Bounding an observable with 2-RDM conditions: 6 electrons in 6 orbitals of Mn(CH₃)₂⁺

Mn(CH₃)₂⁺, linear at the metal. Its heavy atoms lie along y. We keep 6 electrons in 6 localized ROHF/def2-SVP orbitals of the quintet, and freeze the other 36. Filled in the mean field: 1 = d(Mn). Half filled: 2 = sp(C2) − py(C6), 3 = dxy(Mn), 4 = dyz(Mn), 5 = dxz(Mn). Empty: 6 = sd(Mn).

H = Σ h_pq E_pq + ½ Σ (pq|rs)(E_pq E_rs − δ_qr E_ps), where E_pq = a_p†a_q + b_p†b_q, and a and b annihilate up and down electrons. Our bounds are for this finite model, defined by these rounded integrals, with h_pq = h_qp, (pq|rs) = (qp|rs) = (rs|pq) and all others zero. All energies are in millihartree.
h11 = −4138, h22 = −2259, h33 = −4182, h44 = −4182, h55 = −4179, h66 = −3136, h26 = −79
(11|11) = 830, (11|22) = 305, (11|33) = 778, (11|44) = 778, (11|55) = 805, (11|66) = 552, (22|22) = 479, (22|33) = 322, (22|44) = 322, (22|55) = 306, (22|66) = 276, (33|33) = 858, (33|44) = 792, (33|55) = 789, (33|66) = 567, (44|44) = 858, (44|55) = 789, (44|66) = 567, (55|55) = 853, (55|66) = 557, (66|66) = 452
(12|12) = 1, (13|13) = 33, (14|14) = 33, (15|15) = 18, (16|16) = 25, (23|23) = 4, (24|24) = 4, (25|25) = 1, (26|26) = 4, (34|34) = 33, (35|35) = 33, (36|36) = 13, (45|45) = 33, (46|46) = 13, (56|56) = 25
(11|26) = 15, (22|26) = 6, (33|12) = −1, (33|16) = −13, (33|26) = 17, (44|12) = 1, (44|16) = 13, (44|26) = 17, (55|26) = 16, (66|26) = 10
(12|16) = 1, (13|23) = 1, (13|36) = 5, (13|45) = −15, (14|24) = −1, (14|35) = 15, (14|46) = −5, (23|45) = −1, (24|35) = −1, (25|34) = 1, (25|56) = 1, (34|56) = 13, (35|46) = −5, (36|45) = −5

We want two-sided bounds on A = E62, the one-electron density matrix element between orbital 2 and sd(Mn), in the lowest quintet. Which conditions matter for it? The variational 2-RDM (two-electron reduced density matrix) lower bound, or bootstrap, is a semidefinite program. Its unknowns are the one- and two-body moments (expectation values), and it minimizes ⟨H⟩ under conditions that the true state meets. The moments that it finds, the minimizer, need not be those of any state. They can be taken real, and averaged over spin rotations and the changes of orbitals' signs that leave H unchanged. For an open shell, averaging over rotations makes the program smaller but the bound weaker. We start with the sum rules ⟨N⟩ = 6, ⟨E_pq N⟩ = 6⟨E_pq⟩ and ⟨S²⟩ = 6, and with ⟨O†O⟩ ≥ 0 for every O that removes two electrons (the P condition), adds two (Q) or moves one (G). To bound A, we minimize ⟨A⟩ or ⟨−A⟩ instead, with the ceiling ⟨H⟩ ≤ −13827.29, which is just above the energy of CI in the configuration 111111. We build several such CI states with the help of the exact eigenvector, and pick one with a small error. At each step we try further conditions, going on to larger ones, up to a limit, if none gains much. We shortlist them by their results, and from that list keep the cheapest that narrows the range at least three quarters as much as the best. Tables also give the gain in the energy bound.

For orbital 1, say, n1 = E11, m1 = 2 − n1, q1 = n1 − 1, S1 is its spin, and s1 projects on single occupation. A configuration lists the number of electrons in each orbital. We compare with a trial state, here the lowest quintet eigenvector, at −13828.113. Its main configurations, with their weights rounded down, are 111111 99.4%, 121110 0.48%. Numbers are computed in floating point unless they are called proved. Proved bounds are rounded outwards. Unproved energies and gains can be off by 1 in their last digit, as we round them so that they add up. Working uses the printed numbers, an expectation value given without working uses the unrounded moments, and a 0 may be a small number rounded.

The trial state has ⟨A⟩ = 0.0907. Adding λA to H, made Hermitian, would change its energy by λ⟨A⟩ − ½χλ² to second order, with χ = 5.77 per hartree. So actual states with a small extra energy g can shift ⟨A⟩ by about √(2χg). P, Q and G bound the energy by −13835.557, which is g = 8.267 below the ceiling, and that suggests a range of ±0.3089. Diagonalizing H + λA for all λ shows that actual quintet states within that g shift it by −0.3090 and +0.3126 at most.

Step 1. The range is −0.2557 to 0.4013, a width of 0.6570. We always look at the end that is further from the trial state's value. Here that is the lower end, the minimizer of ⟨A⟩. We show a few of the moments, rounded, in units of 10⁻⁴. We mostly pick ones that differ a lot from the trial state's, or that A or a test below depends on.
moment | meaning | trial state | minimizer
q2q6 | excess electrons in orbital 2 times excess electrons in sd(Mn) | −50 | −1230
S2·S3 | spin correlation of orbital 2 and dxy(Mn) | −3369 | 1168
S2·S4 | spin correlation of orbital 2 and dyz(Mn) | −3369 | 1168
E62 | an electron from orbital 2 to sd(Mn) | 907 | −2557
E62m2 | an electron from orbital 2 to sd(Mn), times holes in orbital 2 | 153 | −965
E62q5 | an electron from orbital 2 to sd(Mn), times excess electrons in dxz(Mn) | 0 | −1708
E13E54 | electrons from dxy(Mn) to d(Mn) and from dyz(Mn) to dxz(Mn) | 0 | 464
Against the trial state, the minimizer changes the terms of H that move no electrons by +10.27. Among the others, it saves most on moving two electrons from dxy(Mn) and dyz(Mn) to d(Mn) and dxz(Mn) (−2.78), then an electron from d(Mn) to sd(Mn) (−2.39), then a pair from d(Mn) to sd(Mn) (−1.61).

In the first two steps we search separately for broken equations ⟨[H, E_pq]⟩ = 0, and may reserve a numbered test for one of them, even if other kinds of test promise more. To find the other numbered tests, we scan thousands of simple inequalities at the minimizer, and pick a few that it breaks, favouring short ones with a large estimated gain.

(1) An eigenstate's energy doesn't change to first order when orbital 2 is rotated into sd(Mn), so ⟨[H, E62]⟩ = 0. We write out the commutator's largest terms, with the moments as plain numbers, and add the others last.
⟨[H, E62]⟩ = ⟨251 E62q5 + 247 E62q1 − 84 E62 + 195 E62m2 + 245 E62q4 + 245 E62q3 + 168 E62n6 + …⟩ = 251(−0.1708) + 247(0.1309) − 84(−0.2557) + 195(−0.0965) + 245(−0.067) + 245(−0.067) + 168(0.0774) + 17.13 ≈ −10.57, which is impossible.

(2) X = −2 q2 − q6 takes integer values, so X² ≥ X.
⟨X⟩ = ⟨−2 q2 − q6⟩ = −2(319) − (−3798) = 3160
⟨X²⟩ = ⟨5 − 4 s2 − s6 + 4 q2q6⟩ = 50000 − 4(9442) − 5699 + 4(−1230) = 1613
⟨½X(X − 1)⟩ = ½(1613) − ½(3160) = −773.5, which is impossible. The trial state gives 48.

(3) Let T = S3 + S4, the spin of dxy(Mn) and dyz(Mn), and R = S − T. They must couple to spin 2, so T·S = ½(S² + T² − R²) is 0 if T² = 0, and otherwise has these ranges: T² = ¾, −1 to 3/2; T² = 2, −2 to 3. So 3 + 6 T² − 5 T·S ≥ 0.
⟨T²⟩ = ⟨¾ s3 + ¾ s4 + 2 S3·S4⟩ = ¾(9146) + ¾(9146) + 2(2014) = 17747
⟨T·R⟩ = ⟨S1·S3 + S2·S3 + S3·S5 + S3·S6 + S1·S4 + S2·S4 + S4·S5 + S4·S6⟩ = 2083 + 1168 + 2089 + 1468 + 2083 + 1168 + 2089 + 1468 = 13616
With T·S = T² + T·R, ⟨3 + 6 T² − 5 T·S⟩ = ⟨3 + T² − 5 T·R⟩ = 30000 + 17747 − 5(13616) = −20333, which is impossible. The trial state gives 8872.

Erdahl's T1 condition is ⟨O†O + OO†⟩ ≥ 0 for any sum O of products of three annihilators. The three-body terms cancel. T2 is like T1, but for products of a creator followed by two annihilators. Braces limit O to some orbitals. Three sets in braces give the orbitals for each of O's three factors. Doublet or quartet limits O to that spin. We can ask that a few orbitals have a positive reduced density matrix, with only the electron numbers and spins that the other orbitals can complete. Its higher moments are new unknowns, shared with any other condition on those orbitals. The Brillouin conditions are ⟨[H, E_pq]⟩ = 0, which holds in any eigenstate.
A condition's cost is its number of Lagrange multipliers: one for an equation or inequality, and r(r + 1)/2 for each spin block with r rows, which makes 2034 for P, Q and G.
To search for good orbitals for a type of condition, we estimate the gains of many choices for the end that we look at, solve with up to three of the most promising, and list the best for that end. Other candidates may just take the orbitals of a numbered test. In all we solve with 11 conditions, and list 8.
condition | cost | energy gain | least ⟨A⟩ | greatest ⟨A⟩ | width
(3) alone | 1 | 1.417 | −0.2042 | 0.3714 | 0.5756
(1) alone | 1 | 0.000 | −0.2507 | 0.3991 | 0.6498
(2) alone | 1 | 3.503 | −0.1646 | 0.3889 | 0.5535
Brillouin conditions | 15 | 0.000 | −0.2507 | 0.3991 | 0.6498
(3) for every choice of orbitals | 15 | 2.239 | −0.2041 | 0.3713 | 0.5754
quartet T2 on {1,2,6} | 45 | 0.000 | −0.2554 | 0.3979 | 0.6533
T1 on {2}{1,2,6}{2,3,4,6} | 135 | 5.146 | −0.0908 | 0.2626 | 0.3534
density matrix of {2,4,5,6} | 141 | 5.183 | −0.0940 | 0.2762 | 0.3702
The Brillouin conditions close 0% of the energy gap, and 1% of the range. We keep T1 on {2}{1,2,6}{2,3,4,6}.

Step 2. We look at the lower end, the minimizer of ⟨A⟩.
moment | meaning | trial state | minimizer
s5 | dxz(Mn) singly occupied | 10000 | 9971
S2·S3 | spin correlation of orbital 2 and dxy(Mn) | −3369 | −2013
S2·S4 | spin correlation of orbital 2 and dyz(Mn) | −3369 | −2013
S2·S5 | spin correlation of orbital 2 and dxz(Mn) | −3626 | −7346
E62 | an electron from orbital 2 to sd(Mn) | 907 | −908

(4) W = 3 S2·S5 − 5 S4·S5 vanishes unless dxz(Mn) has an unpaired electron. If only orbital 2 has one too, W ≥ −9/4, and if only 4 has, W ≥ −5/4. If both have, W is −½ in the quartet and −3 or 4 in the doublets. So W ≥ −3 s5.
⟨3 s5 + 3 S2·S5 − 5 S4·S5⟩ = 3(9971) + 3(−7346) − 5(2464) = −4445, which is impossible. The trial state gives 6635.

(5) This tests the spins and occupations of orbital 2, dyz(Mn) and dxz(Mn) with the T2 operators u = E54a2 and v = E52a4, writing (u,v) for ⟨u†v + vu†⟩.
(u,u) = ⟨½ + ½ q2q4 − ½ q2q5 − ½ q4q5 − 2 S4·S5⟩ = 5000 + ½(0) − ½(1) − ½(−33) − 2(2464) = 88
(v,v) = ⟨½ + ½ q2q4 − ½ q2q5 − ½ q4q5 − 2 S2·S5⟩ = 5000 + ½(0) − ½(1) − ½(−33) − 2(−7346) = 19708
(u,v) = ⟨−¼ − ¼ q2q4 + ¼ q2q5 + ¼ q4q5 − S2·S4 + S2·S5 + S4·S5⟩ = −2500 − ¼(0) + ¼(1) + ¼(−33) − (−2013) + (−7346) + 2464 = −5377
For O = 5u + v, (O,O) = 25(88) + 19708 + 10(−5377) = −31862, which is impossible. The trial state gives 9790.

A triangle inequality says that the probabilities of an occupation pattern on three spin orbitals and of its opposite have a nonnegative sum.
We solve with 13 conditions, and list 9.
condition | cost | energy gain | least ⟨A⟩ | greatest ⟨A⟩ | width
Brillouin conditions | 15 | 0.000 | −0.0908 | 0.2625 | 0.3533
quartet T2 on {1,5}†{1,5}{2,5} | 21 | 0.545 | −0.0750 | 0.2605 | 0.3355
density matrix of {2,4,5} | 49 | 1.451 | −0.0446 | 0.2341 | 0.2787
density matrices of {2,3,5} and {2,4,5} | 98 | 1.602 | −0.0377 | 0.2324 | 0.2701
(5) for every choice of orbitals | 120 | 1.224 | −0.0522 | 0.2433 | 0.2955
(4) for every choice of orbitals | 120 | 0.573 | −0.0743 | 0.2591 | 0.3334
doublet T2 on {2,5}†{2,5}{4,6} | 136 | 1.359 | −0.0473 | 0.2406 | 0.2879
T1 on {2,4,5,6} | 220 | 1.459 | −0.0445 | 0.2307 | 0.2752
all triangle inequalities | 440 | 0.237 | −0.0850 | 0.2584 | 0.3434
We keep the density matrix of {2,4,5}.

T2′ extends T2 by letting each of its two squares add its own single annihilators, on any of the same orbitals, to O.
For comparison, we add whole conditions to P, Q and G in place of ours.
condition | cost | energy gap | width | width with the Brillouin conditions too
all of T1 | 2695 | 0.143 | 0.2103 | 0.2103
all of T2′ | 30201 | 1.454 | 0.3273 | 0.3249

For the member of the multiplet with Sz = S, which S₊ annihilates, instead of the average over rotations, P, Q and G alone would cost 5772 and leave an energy gap of 0.000.

For the conditions that we kept, the Lagrange multipliers write A and −A as constants plus terms with nonnegative expectation values (sum-of-squares certificates, too long to print). Rounding them and the trial state, checking in exact arithmetic and rounding the result outwards proves −0.0446 ≤ ⟨A⟩ ≤ 0.2341.